CH₃ torsion in propionyl chloride: the A–E splitting

The CH₃ group of propionyl chloride (SMILES CCC(=O)Cl), with the dihedral O–C–C–C near 0°, turns about its C–C bond. In cm⁻¹, on 2π-periodic functions,

H = −5.57 d²/dφ² + V, V = 922(1 − cos 3φ)/2 + 12(1 − cos 6φ)/2.

V was fitted to MP2/def2-TZVP energies along a relaxed scan, and F = 5.57 comes from the reduced moment of inertia; the rounded numbers define H.

H mixes the waves exp(imφ) only within a class of m modulo 3. Let E_A and E_E be the lowest levels for m ≡ 0 and m ≡ 1, and bound δ = E_E − E_A. All claims are about this model, not about experiment.

Bounds, including derived ones, are rounded outwards (lower ones down, upper ones up). Widths, ratios and the difference of two Ritz values come from the printed numbers.

With c = cos 3φ, V = 473 − 461c − 12c² ≥ 0. The positive function exp(bc) has local energy Hψ/ψ = V + 50.13(bc − b²(1 − c²)). At b = 2.06 that is 260.2683 − 357.7322c + 200.7317c², least at c = 0.891, so by Barta's inequality both levels are at least 100.88.

In plane waves the diagonal is 5.57m² + 467, and m is coupled to m ± 3 by −230.5 and to m ± 6 by −3. For E_E keep the 5 waves m = −5, −2, 1, 4, 7, whose diagonal entries are 606.25, 489.28, 472.57, 556.12, 739.93. The lowest eigenvector of this block is about (0.268, 0.563, 0.639, 0.421, 0.159), and gives E_E ≤ 115.6.

Since V ≥ 0 and E_E ≤ 115.6, on the omitted waves H − E_E is at least the diagonal matrix 5.57m² − 115.6, which is 240.88 at m = −8, 441.4 at m = 10, 558.37 at m = −11 and 825.73 at m = 13, and larger beyond. Eliminating them (a Schur complement) therefore takes at most Σₘ H_am H_mb/(5.57m² − 115.6) from the block, as a matrix in a and b. The corners lose 230.5²/240.88 + 3²/558.37 = 220.58 at m = −5 and 230.5²/441.4 + 3²/825.73 = 120.38 at m = 7; the off-diagonal entries beside them lose 2.87 and 1.57, and the diagonal loses 0.0374 at m = −2 and 0.0204 at m = 4. With 83.6 subtracted from its diagonal, the lowered block has the positive pivots 302.1, 225.3, 148.4, 104.8, 0.63. So E_E ≥ 83.6.

Keeping more waves of least |m| in each class gives (fewer than 3 do not bound δ, and are left out):

waves | E_A | E_E | δ | width/final δ | time
3 | [−1017, 164] | ≤ 167.9 | no bound | – | 6 ms
5 | [94.4, 114.0] | [83.6, 115.6] | [−31, 22] | 810000 | 20 ms
7 | [106.23, 107.10] | [105.9, 107.4] | [−1.2, 1.2] | 37000 | 30 ms
9 | [106.575, 106.601] | [106.568, 106.615] | [−0.033, 0.040] | 1100 | 50 ms
11 | [106.58268, 106.58311] | [106.58263, 106.58354] | [−0.0005, 0.0009] | 21 | 70 ms
13 | [106.5827732, 106.5827776] | [106.582837, 106.582849] | [5.9×10⁻⁵, 7.6×10⁻⁵] | 0.26 | 90 ms
15 | [106.582773939, 106.582773970] | [106.582839196, 106.582839280] | [6.522×10⁻⁵, 6.535×10⁻⁵] | 0.0020 | 100 ms
17 | [106.58277394366, 106.58277394380] | [106.58283920811, 106.58283920854] | [6.526431×10⁻⁵, 6.526488×10⁻⁵] | 8.7×10⁻⁶ | 100 ms

With 3 waves the omitted floor, 139.25 at |m| = 5, is not above the rounded upper bound 167.9, so E_E has no Schur bound. Barta's bound misses E_A by 5.7, or 87000 times δ, and the Schur bound overtakes it with 7 waves. The two levels' brackets separate with 13 waves. The difference of two Ritz values is no bound: with 11 waves it is 0.00043. For propionyl chloride the splitting is 1.9565 to 1.9566 MHz, 1.17×10⁻⁵ of the free rotor's value 5.57 cm⁻¹.

Changing one thing at a time:

change | waves | E_A | δ | lower end/6.526431×10⁻⁵
CD₃ (F = 2.92) | 23 | [77.916, 77.917] | [7.734×10⁻⁸, 7.735×10⁻⁸] | 0.00119
CT₃ (F = 2.04) | 25 | [65.391, 65.392] | [6.524×10⁻¹⁰, 6.525×10⁻¹⁰] | 1.00×10⁻⁵
cos 6φ term dropped | 17 | [104.26, 104.27] | [7.16200×10⁻⁵, 7.16203×10⁻⁵] | 1.10
coefficient 922 lowered to 780 | 17 | [98.109, 98.110] | [0.0002259, 0.0002260] | 3.46
coefficient 922 raised to 1100 | 19 | [116.34, 116.35] | [1.544×10⁻⁵, 1.545×10⁻⁵] | 0.237

Without the term in cos 6φ H is Mathieu's operator with q = 922/50.13 ≈ 18.3922. The deep-well formula 300.78·√(2/π)·q^(3/4)·exp(−4√q) gives 7.561×10⁻⁵, which is 1.06 times the certified 7.16200×10⁻⁵.

Gaps and ratios use the printed bounds unless stated. Intermediate decimals and uncertified values are each rounded from full precision. The final splitting is the row with 17 waves.